Lower bounds from smaller clusters, for a negative biexciton with hole masses 10 and 2 and electron masses 10, 2 and 1 in a plane

Five point charges move in a continuous plane, with H = Σ pᵢ²/2mᵢ + Σᵢ<ⱼ qᵢqⱼ/rᵢⱼ and ħ = 1. Particles 1 to 5 have charges +1, −1, +1, −1, −1 and masses 10, 10, 2, 2, 1. E is the bottom of the spectrum, at zero total momentum. Labels such as 12 name groups of particles. Bound E by splitting H.

Bounds are rounded outwards (lower ones down, upper ones up). Gaps, and percentages of them, come from the printed numbers.

If H is split into pieces, E is at least the sum of their ground energies. An attraction −g/r with kinetic energy νk²/2, where the momentum k is conjugate to the separation, has the ground energy −2g²/ν. An isolated pair has ν = 1/mᵢ + 1/mⱼ:
attracting pairs | g | ν | energy alone
12 | 1 | 0.2 | −10
14 | 1 | 0.6 | −10/3
15 | 1 | 1.1 | −20/11
23 | 1 | 0.6 | −10/3
34 | 1 | 1 | −2
35 | 1 | 1.5 | −4/3

Drop the repulsions (13, 24, 25, 45) and divide each particle's kinetic energy equally among its attractions. Rounded down, the pairs get ν₁₂ = 1/12; ν₁₄ = 0.2833; ν₁₅ = 8/15; ν₂₃ = 0.2166; ν₃₄ = 5/12; ν₃₅ = 2/3, so E ≥ −2[1/(1/12) + 1/0.2833 + 1/(8/15) + 1/0.2166 + 1/(5/12) + 1/(2/3)] ≥ −51.844. Better, particle 1 gives all to 12; 2 gives all to 12; 3 gives 0.67 to 23 and 0.33 to 34; 4 gives 0.67 to 14 and 0.33 to 34; 5 gives 0.5 to 15 and 0.5 to 35. Then ν₁₂ = 0.2; ν₁₄ = ν₂₃ = 0.335; ν₁₅ = ν₃₅ = 0.5; ν₃₄ = 0.33, and E ≥ −2[1/0.2 + 2 × 1/0.335 + 2 × 1/0.5 + 1/0.33] ≥ −36.001.

At zero total momentum p₁ can be eliminated, and any combination Σcₙpₙ with cⱼ − cᵢ = 1 (and c₁ = 0) is conjugate to the separation of i and j. A semidefinite program picks
k₁₂ = p₂ + 0.59p₃ + 0.4p₄ + 0.431p₅, ν₁₂ = 0.1919
k₁₄ = 0.084p₂ + 0.25p₃ + p₄ + 0.14p₅, ν₁₄ = 0.419
k₁₅ = 0.038p₂ + 0.115p₃ + 0.059p₄ + p₅, ν₁₅ = 0.643
k₂₃ = −0.092p₂ + 0.908p₃ + 0.179p₄ + 0.195p₅, ν₂₃ = 0.404
k₃₄ = −0.027p₂ − 0.488p₃ + 0.512p₄ − 0.089p₅, ν₃₄ = 0.508
k₃₅ = −0.012p₂ − 0.25p₃ − 0.04p₄ + 0.75p₅, ν₃₅ = 0.698
To three decimals, Σνk² is 0.2p₂² + 0.599p₃² + 0.599p₄² + 1.099p₅² + 0.2p₂·p₃ + 0.2p₂·p₄ + 0.2p₂·p₅ + 0.2p₃·p₄ + 0.2p₃·p₅ + 0.199p₄·p₅, and twice the kinetic energy is 0.2p₂² + 0.6p₃² + 0.6p₄² + 1.1p₅² + 0.2p₂·p₃ + 0.2p₂·p₄ + 0.2p₂·p₅ + 0.2p₃·p₄ + 0.2p₃·p₅ + 0.2p₄·p₅. Unrounded, the latter minus the former is positive semidefinite. So E ≥ −2[1/0.1919 + 1/0.419 + 1/0.643 + 1/0.404 + 1/0.508 + 1/0.698] ≥ −30.059.

A triple can also keep part of a repulsion. Each takes a positive part of the kinetic form, which fixes its three ν (rounded here, with their shares of the isolated values; the rest of each is spent in triples that lack that pair). Its energy is at least inf (hφ)/φ for its Hamiltonian h and any φ > 0 (Barta). Here log φ is a polynomial of 255 terms in compactified distances, and Bernstein expansions verify the infimum. With optimized shares:
124: potential −0.36/r₁₂ − 0.86/r₁₄ + 0.8/r₂₄, with ν₁₂ = 0.07086 (35%), ν₁₄ = 0.39154 (65%), ν₂₄ = 0.22142 (37%). Its pair 14 alone would have −3.778, and the triple is above −3.8308.
125: potential −0.26/r₁₂ − 1/r₁₅ + 0.85/r₂₅, with ν₁₂ = 0.05169 (26%), ν₁₅ = 0.73019 (66%), ν₂₅ = 0.52092 (47%). Its pair 15 alone would have −2.739, and the triple is above −2.7905.
123: potential −0.38/r₁₂ − 0.79/r₂₃ + 0.79/r₁₃, with ν₁₂ = 0.07579 (38%), ν₂₃ = 0.32208 (54%), ν₁₃ = 0.14415 (24%). Its pair 23 alone would have −3.875, and the triple is above −3.9398.
234: potential −0.13/r₂₃ − 0.18/r₃₄ + 0.2/r₂₄, with ν₂₃ = 0.08132 (14%), ν₃₄ = 0.13682 (14%), ν₂₄ = 0.01372 (2.3%). Its pair 34 alone would have −0.4736, and the triple is above −0.4796.
235: potential −0.08/r₂₃ − 0.15/r₃₅ + 0.15/r₂₅, with ν₂₃ = 0.04637 (7.7%), ν₃₅ = 0.14987 (10%), ν₂₅ = 0.03800 (3.5%). Its pair 35 alone would have −0.3003, and the triple is above −0.3049.
345: potential −0.64/r₃₄ − 0.85/r₃₅ + 1/r₄₅, with ν₃₄ = 0.4419 (44%), ν₃₅ = 0.7783 (52%), ν₄₅ = 0.2079 (14%). Its pair 35 alone would have −1.857, and the triple is above −1.8912.
134: potential −0.14/r₁₄ − 0.18/r₃₄ + 0.21/r₁₃, with ν₁₄ = 0.09932 (17%), ν₃₄ = 0.14515 (15%), ν₁₃ = 0.00785 (1.3%). Its pair 34 alone would have −0.4464, and the triple is above −0.4588.
No attraction goes to 145 or 135. So E ≥ −3.8308 − 2.7905 − 3.9398 − 0.4796 − 0.3049 − 1.8912 − 0.4588 ≥ −13.696.

From above, 300 correlated Gaussians give E ≤ −12.028, in ball arithmetic. Relative to that energy:
pieces | E ≥ | gap | seconds
pairs, equal shares | −51.844 | 331% | –
pairs, tuned shares | −36.001 | 199% | –
pairs, mixed momenta | −30.059 | 150% | 0.05
triples | −13.696 | 14% | 280
Thus −13.696 ≤ E ≤ −12.028, from the row for triples. Triples close 91% of the gap that pairs leave.

The rest is uncertified. The triples' own trial energies add up to −13.478, so up to about 13% of their gap comes from bounding them, and the rest from the splitting. With the repulsions dropped, the best triples would give about −28.9. In the Gaussian state the repulsion is 1.04 (13), 1.03 (24), 0.518 (25) and 0.580 (45), or 18% of the pairs' gap of 18.031. Each triple's mean in that state exceeds its bound. The last column is the loss, relative to |E|, of the best splitting without that triple and its copies.
triple | mean | excess, over all copies | loss without it
124 | −3.4657 | 0.3651 | 22%
125 | −2.5577 | 0.2328 | 14%
123 | −3.6789 | 0.2609 | 21%
234 | −0.3595 | 0.1201 | 2.2%
235 | −0.0675 | 0.2374 | 0.71%
345 | −1.5570 | 0.3342 | 10%
134 | −0.3423 | 0.1165 | 1.7%

The relaxations' optimal ⟨1/r⟩, beside the Gaussian state's:
pairs | coupling | pairs' optimum | triples' optimum | Gaussians
12 | −1 | 20.8 | 14 | 19.9
13 | +1 | dropped | 1.6 | 1.04
14 | −1 | 9.55 | 4.3 | 1.09
15 | −1 | 6.22 | 2.6 | 0.527
23 | −1 | 9.90 | 4.6 | 1.10
24 | +1 | dropped | 1.5 | 1.03
25 | +1 | dropped | 1.0 | 0.518
34 | −1 | 7.87 | 3.6 | 3.82
35 | −1 | 5.73 | 2.5 | 0.792
45 | +1 | dropped | 0.76 | 0.580